13 repelling beads joined by 15 springs

Classical beads a to m move in three dimensions. Each of the springs ab, bc, bd, cd, ce, ef, ej, fg, fh, gh, hi, jk, jl, kl, lm has the energy r²/2, and each of the 78 pairs of beads adds 1/r, r being their distance. Springs can cross. Enclose the lowest energy E₀.

Bounds are rounded outwards (lower ones down, upper ones up), the best c down, and energies in other dimensions up. Unless stated otherwise, gaps come from the printed bounds.

For any w > 0, 1/r ≥ m(w) − wr²/2 with m = (3/2)w^(1/3), and equality at w = 1/r³. Giving each pair a weight w leaves Σ m(w) plus a quadratic form in the positions, with the matrix Ω = L − L(w), where L is the springs' graph Laplacian and L(w) that of the weights. So Ω ⪰ 0 proves E₀ ≥ Σ m(w).

Equal weights. The degrees are 1, 3, 3, 2, 3, 3, 2, 3, 1, 3, 2, 3, 1, and det(λ − L) = λ(λ⁴ − 9λ³ + 25λ² − 21λ + 3)²(λ⁴ − 12λ³ + 49λ² − 78λ + 39). Its lowest nonzero root, 0.1783, must cover the eigenvalue 13w of L(w), so w = 0.01371 (rounded down) and E₀ ≥ 28.00.

Paths. There are 15, 15, 15, 18, 12, 3 pairs at graph distances D = 1, 2, 3, 4, 5, 6. Try w = c/D³. By Cauchy–Schwarz a pair's r² is at most D times the sum of r² along a shortest path, so it loads each spring there by c/D², shared equally among such paths. The loads, divided by c, are
ce ef ej: 1 + 4/4 + 9/9 + 12/16 + 8/25 + 2/36 = 4.1256
bc fh jl: 1 + 2/4 + 3/9 + 6/16 + 6/25 + 2/36 = 2.5039
ab hi lm: 1 + 2/4 + 1/9 + 2/16 + 4/25 + 2/36 = 1.9517
cd fg jk: 1 + 1/4 + 2/9 + 4/16 + 2/25 = 1.8022
bd gh kl: 1 + 1/4 = 1.25
Loads up to 1 keep Ω ⪰ 0, so c ≈ 0.2424. The unrounded c gives m ≈ 0.9353, 0.4676, 0.3118, 0.2338, 0.1871, 0.1559 and E₀ ≥ 32.64. Testing Ω directly allows c = 0.3558, for 37.09.

Free weights. E is convex in the Gram matrix of the beads, so its minimum in 12 dimensions is easy to find, and its unrounded distances give the best w, here rounded down.
pairs | D | r | w | m | r in 3D
ab hi lm | 1 | 1.239 | 0.525 | 1.2101 | 1.24
bc fh jl | 1 | 1.410 | 0.356 | 1.0631 | 1.41
bd gh kl | 1 | 1.019 | 0.946 | 1.4725 | 1.02
cd fg jk | 1 | 1.122 | 0.707 | 1.3363 | 1.12
ce ef ej | 1 | 1.763 | 0.182 | 0.8501 | 1.76
ac fi jm | 2 | 2.639 | 0.0543 | 0.5680 | 2.64
ad gi km | 2 | 2.108 | 0.106 | 0.7099 | 2.11
be eh el | 2 | 3.150 | 0.0319 | 0.4757 | 3.15
cf cj fj | 2 | 3.054 | 0.035 | 0.4907 | 3.05–3.06
de eg ek | 2 | 2.781 | 0.0464 | 0.5390 | 2.78
ae ei em | 3 | 4.348 | 0.0121 | 0.3444 | 4.35
bf bj ch cl fl hj | 3 | 4.308 | 0.0125 | 0.3481 | 4.31
cg ck df dj fk gj | 3 | 3.954 | 0.0161 | 0.3788 | 3.95–3.96
af aj ci cm fm ij | 4 | 5.435 | 0.00623 | 0.2760 | 5.43–5.44
bg bk dh dl gl hk | 4 | 5.096 | 0.00755 | 0.2943 | 5.08–5.15
bh bl hl | 4 | 5.456 | 0.00615 | 0.2748 | 5.43–5.47
dg dk gk | 4 | 4.817 | 0.00894 | 0.3113 | 4.70–4.86
ag ak di dm gm ik | 5 | 6.143 | 0.00431 | 0.2441 | 6.10–6.26
ah al bi bm hm il | 5 | 6.517 | 0.00361 | 0.2301 | 6.46–6.54
ai am im | 6 | 7.530 | 0.00234 | 0.1991 | 7.41–7.57
Ω has the diagonal 0.27, 1.081, 1.561, 0.121, 2.183, 1.561, 0.121, 1.081, 0.27, 1.561, 0.121, 1.081, 0.27, and exact elimination finds only the positive pivots 0.270, 0.245, 0.321, 0.006, 0.547, 0.842, 0.05, 0.03, 0.001, 0.150, 0.007, 0.008. So E₀ ≥ 40.163. Weights of 14 digits (0.03 s) give 40.18700, and with the best of 150 descents in 3D,
40.18700 ≤ E₀ ≤ 40.18777.

Relative to the upper bound, the gap is 30% with equal weights, 19% with paths, 7.7% with the best c and 0.0019% with free weights. The relaxed optimum spans 4 dimensions (numerically), with Σx² = 58.1, 58.1, 1.38, 1.38 along its principal axes. The trial has Σx² = 58.3, 57.9, 2.80. Of the gap, from unrounded values, 11.6% is the quadratic form Ω, and the tangents lose 88.4%, led by the rows of dg (31.0%), ag (30.2%) and bg (11.9%). The best energies found in 1D (54.0616) and in 2D (40.2325) obey the same bound.